Stability against breakup of ⁹Be p̄ K⁻ π⁻

Four point charges move in continuous three-dimensional space, with H = Σ pᵢ²/2mᵢ + Σᵢ<ⱼ qᵢqⱼ/rᵢⱼ and ħ = 1. Particles 1 to 4 are ⁹Be, p̄, K⁻, π⁻, with charges +4, −1, −1, −1 and masses 79.43, 8.88, 4.672, 1.321 in muon masses, so that energies are in muonic hartree. Only Coulomb forces act, and nothing decays. E is the bottom of the spectrum, at zero total momentum. Labels such as 12 name groups of particles. Is there a bound state, and by how much?

All bounds are rounded outwards (lower ones down, upper ones up). Percentages come from the printed numbers and, except the first trial function's, are rounded down.

By the HVZ theorem the continuum starts at the lowest breakup into two fragments. A trial energy proves binding only against lower bounds on those. A fragment with no attraction counts as 0, and a pair with attraction −g/r and ν = 1/mᵢ + 1/mⱼ has −g²/(2ν). Triples are bounded below by a verified local energy (Barta) or by their pairs. Upper bounds come from Gaussians or from their own breakups. Rounded outwards:
12 (⁹Be p̄): g = 4, ν = 1/79.43 + 1/8.88, energy [−63.897, −63.896]
13 (⁹Be K⁻): g = 4, ν = 1/79.43 + 1/4.672, energy [−35.300, −35.299]
14 (⁹Be π⁻): g = 4, ν = 1/79.43 + 1/1.321, energy [−10.396, −10.395]
123 (⁹Be p̄ K⁻): [−86.351, −86.180], at least 34% below its pair 12
124 (⁹Be p̄ π⁻): [−69.959, −69.844], at least 9.3% below its pair 12
134 (⁹Be K⁻ π⁻): [−41.500, −41.422], at least 17% below its pair 13

The breakups are:
fragments | their charges | energy
123 + 4 | +2, −1 | [−86.351, −86.180]
124 + 3 | +2, −1 | [−69.959, −69.844]
12 + 34 | +3, −2 | [−63.897, −63.896]
134 + 2 | +2, −1 | [−41.500, −41.422]
13 + 24 | +3, −2 | [−35.300, −35.299]
14 + 23 | +3, −2 | [−10.396, −10.395]
234 + 1 | −3, +4 | 0
The lowest is 123 + 4. If the lowest breakup has oppositely charged fragments, their 1/r tail binds them. Here every breakup is of that type. So the system is bound whatever a trial function gives.

A first trial function is exp(−Σ aᵢⱼrᵢⱼ²), with a₁₂ = 280, a₁₃ = 58, a₁₄ = 2.0 and the rest zero. Its kinetic energy is (3/2)Σaν ≈ (3/2)(280 × 0.1252 + 58 × 0.2266 + 2.0 × 0.7696) ≈ 74.6. Each ⟨1/r⟩ is √(8/(πΩ)), where Ω is the pair's resistance in a network of conductances aᵢⱼ: Ω₁₂ = 0.003571, Ω₁₃ = 0.01724, Ω₁₄ = 0.5000, Ω₂₃ = 0.02081, Ω₂₄ = 0.5036, Ω₃₄ = 0.5172. The potential energy is −4 × 26.70 − 4 × 12.15 − 4 × 2.257 + 11.06 + 2.249 + 2.219 ≈ −148.9. The total, about −74.3, is 14% short of −86.351.

Sums of such Gaussians, with every aᵢⱼ locally optimized as a random search adds terms, under a growing cap on their widths, give in ball arithmetic the upper bounds U. Margins are relative, and rounded down.
Gaussians | U | margin below −86.351 | below −86.180 (no proof) | seconds
1 | −74.3 | −14.0% | −13.8% | 0.04
3 | −85.3 | −1.22% | −1.03% | 0.1
8 | −88.1 | 2.02% | 2.22% | 0.5
20 | −88.793 | 2.82% | 3.03% | 2.2
60 | −88.953 | 3.01% | 3.21% | 5.8
200 | −88.964 | 3.02% | 3.23% | 23

U first passes −86.351 with eight Gaussians. The system is bound, by at least 2.61. A separate splitting of H into triples gives E ≥ −89.25, so the binding energy is at most 3.07.

In the last trial state (⟨1/r⟩ is rounded so as to raise the energy, and ⟨r⟩ is uncertified):
pairs | qᵢqⱼ | ⟨1/r⟩ | ⟨r⟩ | ⟨r⟩ of the pair alone
12 | −4 | 31.061 | 0.0487 | 0.0470
13 | −4 | 14.931 | 0.103 | 0.0850
14 | −4 | 2.8381 | 0.540 | 0.289
23 | +1 | 11.956 | 0.117 | –
24 | +1 | 2.7866 | 0.543 | –
34 | +1 | 2.6528 | 0.554 | –